Testing six moments of three qubits

X, Y, Z are Pauli matrices. Does any state have these means?
  (a) ⟨Z₁⟩ = 0, ⟨Z₃⟩ = 0.8, ⟨X₂Z₃⟩ = 0.4, ⟨Y₁Y₂⟩ = 0.8, ⟨Y₁Y₂Z₃⟩ = 0.8, ⟨Z₁X₂Z₃⟩ = −0.4
  (b) ⟨Z₁⟩ = 0.7, ⟨Z₃⟩ = 0.2, ⟨X₂Z₃⟩ = 0, ⟨Y₁Y₂⟩ = 0.5, ⟨Y₁Y₂Z₃⟩ = 0.4, ⟨Z₁X₂Z₃⟩ = 0.6
  (c) ⟨Z₁⟩ = −0.6, ⟨Z₃⟩ = 0.2, ⟨X₂Z₃⟩ = 0.1, ⟨Y₁Y₂⟩ = 0.6, ⟨Y₁Y₂Z₃⟩ = 0.8, ⟨Z₁X₂Z₃⟩ = −0.1
  (d) ⟨Z₁⟩ = 0.2, ⟨Z₃⟩ = −0.2, ⟨X₂Z₃⟩ = −0.4, ⟨Y₁Y₂⟩ = 0, ⟨Y₁Y₂Z₃⟩ = −0.6, ⟨Z₁X₂Z₃⟩ = −1

(a) For A = x₁·X₁X₂ + x₂·iY₁X₂ + x₃·Z₂ + x₄·iY₁Z₃ + x₅·Z₂Z₃ with real x, every state has ⟨A†A⟩ = xᵀMx ≥ 0. Here Mᵢⱼ is the real part of ⟨Oᵢ†Oⱼ⟩, for the operators O in A:
  M₁₁ = 1; M₁₂ = −⟨Z₁⟩; M₁₃ = 0; M₁₄ = −⟨Z₁X₂Z₃⟩; M₁₅ = 0
  M₂₂ = 1; M₂₃ = −⟨Y₁Y₂⟩; M₂₄ = ⟨X₂Z₃⟩; M₂₅ = −⟨Y₁Y₂Z₃⟩
  M₃₃ = 1; M₃₄ = 0; M₃₅ = ⟨Z₃⟩
  M₄₄ = 1; M₄₅ = 0
  M₅₅ = 1
With the given numbers, M = [[1, 0, 0, 0.4, 0], [0, 1, −0.8, 0.4, −0.8], [0, −0.8, 1, 0, 0.8], [0.4, 0.4, 0, 1, 0], [0, −0.8, 0.8, 0, 1]]. No principal 2 × 2 minor is negative. Completing squares,
  5xᵀMx = (1/5)(5x₁ + 2x₄)² + (1/105)(10x₂ + 21x₄)² + (1/5)(−4x₂ + 5x₃ + 4x₅)² + (1/45)(−4x₂ + 9x₅)² + (31/63)x₂².

No square has a negative coefficient, which proves nothing by itself. But the means are those of 2|↑↓↑⟩ − |↑↓↓⟩ + 2|↓↑↑⟩ + |↓↓↑⟩ (with Z = 1 on ↑), of squared norm 10.

(b) With the given numbers, M = [[1, −0.7, 0, −0.6, 0], [−0.7, 1, −0.5, 0, −0.4], [0, −0.5, 1, 0, 0.2], [−0.6, 0, 0, 1, 0], [0, −0.4, 0.2, 0, 1]]. Completing squares,
  10xᵀMx = (2/5)(−3x₁ + 5x₄)² + (1/160)(32x₁ − 35x₂)² + (2/5)(−2x₂ + x₃ + 5x₅)² + (3/80)(−7x₂ + 16x₃)² − (35/32)x₂².

The squared forms are independent, so a negative coefficient makes xᵀMx negative for some x, and no state has these means. For example, A = 2X₁X₂ + 2iY₁X₂ + Z₂ + iY₁Z₃ + Z₂Z₃ demands 11 − 8⟨Z₁⟩ − 4⟨Z₁X₂Z₃⟩ − 4⟨Y₁Y₂⟩ + 4⟨X₂Z₃⟩ − 4⟨Y₁Y₂Z₃⟩ + 2⟨Z₃⟩ ≥ 0, but 11 − 8·0.7 − 4·0.6 − 4·0.5 − 4·0.4 + 2·0.2 = −0.2.

(c) With the given numbers, M = [[1, 0.6, 0, 0.1, 0], [0.6, 1, −0.6, 0.1, −0.8], [0, −0.6, 1, 0, 0.2], [0.1, 0.1, 0, 1, 0], [0, −0.8, 0.2, 0, 1]]. Completing squares,
  10xᵀMx = (2/5)(−3x₂ + 5x₃ + x₅)² + (1/60)(−17x₂ + 24x₅)² + (1/10)(10x₁ + 6x₂ + x₄)² + (1/990)(4x₂ + 99x₄)² − (805/396)x₂².

No state has these means: A = X₁X₂ − 2iY₁X₂ − Z₂ − Z₂Z₃ demands 7 + 4⟨Z₁⟩ − 4⟨Y₁Y₂⟩ − 4⟨Y₁Y₂Z₃⟩ + 2⟨Z₃⟩ ≥ 0, but 7 + 4·(−0.6) − 4·0.6 − 4·0.8 + 2·0.2 = −0.6.

(d) With the given numbers, M = [[1, −0.2, 0, 1, 0], [−0.2, 1, 0, −0.4, 0.6], [0, 0, 1, 0, −0.2], [1, −0.4, 0, 1, 0], [0, 0.6, −0.2, 0, 1]]. Completing squares,
  5xᵀMx = (1/5)(5x₃ − x₅)² + (3/40)(5x₂ + 8x₅)² + (1/5)(5x₁ − x₂ + 5x₄)² + (1/4680)(117x₂ − 40x₄)² − (40/117)x₄².

No state has these means: A = 3X₁X₂ − iY₁X₂ − 3iY₁Z₃ + Z₂Z₃ demands 20 + 6⟨Z₁⟩ + 18⟨Z₁X₂Z₃⟩ + 6⟨X₂Z₃⟩ + 2⟨Y₁Y₂Z₃⟩ ≥ 0, but 20 + 6·0.2 + 18·(−1) + 6·(−0.4) + 2·(−0.6) = −0.4.